Inner projections for two particles in a two-dimensional trap, with Lorentzian repulsion

Two particles in ℝ² have H = ½(p₁² + p₂² + r₁² + r₂²) + V in oscillator units, with V = 50/(4 + r²) at distance r. E is the lowest level with relative angular momentum 5 (as for polarized fermions) and an unexcited centre of mass.

Bounds are rounded outwards (lower ones down, upper ones up). Gaps come from the printed numbers.

Write the state as f(r) times the free r⁵ exp(−r²/4). On f, H = 7 + K + V, and means ⟨…⟩ have the weight r¹¹ exp(−r²/2). Here Krᵏ = k rᵏ − k(k + 10) rᵏ⁻², so Kr² = −24 + 2r² and Kr³ = −39r + 3r³. Its levels are 0, 2, 4, 6, … ⟨Krᵏ⟩ = 0 and ⟨r⟩ = μ = (693/256)√(π/2) ≈ 3.392761 give ⟨r²⟩ = 12, ⟨r³⟩ = 13μ, ⟨r⁴⟩ = 168, ⟨r⁵⟩ = 195μ, ⟨r⁶⟩ = 2688, ⟨r⁷⟩ = 3315μ and ⟨r⁸⟩ = 48384.

Schwarz's inequality gives V ≥ |g⟩⟨g|/⟨g²/V⟩ for any g. Choosing g = (K − ε)f makes this weaker repulsion solvable: it lifts as many of K's levels above ε as the quadratic form G = ⟨fg⟩ + ⟨g²/V⟩ has negative directions. Try f = 1, with Kf = 0 and 1/V = (4 + r²)/50:
⟨(4 + r²)f²⟩ = ⟨4 + r²⟩ = 4 + 12 = 16.
So G = (8/25)ε² − ε, negative from 0 to 3.125. K's next level is 2, so this proves only E − 7 ≥ 2.

At ε = 2.983, two levels must be lifted:
f = 1 − 0.04r² − 0.0074r³
g = −2.023 + 0.2886r + 0.03932r² − 0.0001258r³
⟨fg⟩ ≈ −0.2651
⟨g²/V⟩ ≈ 0.1204;
f = 1 + 0.16r² + 0.094r³
g = −6.823 − 3.666r − 0.15728r² + 0.001598r³
⟨fg⟩ ≈ ⟨−6.823 − 3.666r − 1.24896r² − 1.22632r³ − 0.369769r⁴ − 0.0145286r⁵ + 0.000150212r⁶⟩ ≈ −159.666
⟨g²/V⟩ ≈ ⟨3.72427 + 4.0021r + 2.17793r² + 1.09103r³ + 0.312758r⁴ + 0.0225872r⁵ + 0.000260614r⁶ − 0.0000100533r⁷ + 5.10721×10⁻⁸r⁸⟩ ≈ 159.635.
G ≈ [[−0.1447, 0.000402], [0.000402, −0.031]] is negative definite, so E − 7 ≥ 2.983. Bazley's projection on 1, 2, 4, 8 and 16 of K's eigenfunctions gives 2.000, 2.9806, 2.9834999, 2.983508065 and 2.983508079.

Building f from the first n of 1, r², r³, …, with Rayleigh–Ritz in the same, encloses E − 7. Gaps are relative to V's shift of this level, about 2.98.
n | lower | upper | gap | time
2 | 2.9806 | 2.9905 | 0.33% | 7 ms
3 | 2.983500 | 2.983516 | 0.00054% | 30 ms
4 | 2.9835072 | 2.9835086 | 4.7×10⁻⁵% | 10 ms
6 | 2.9835080727 | 2.9835080814 | 2.9×10⁻⁷% | 20 ms
So, with Bazley's lower bound, 9.983508079 ≤ E ≤ 9.9835080814.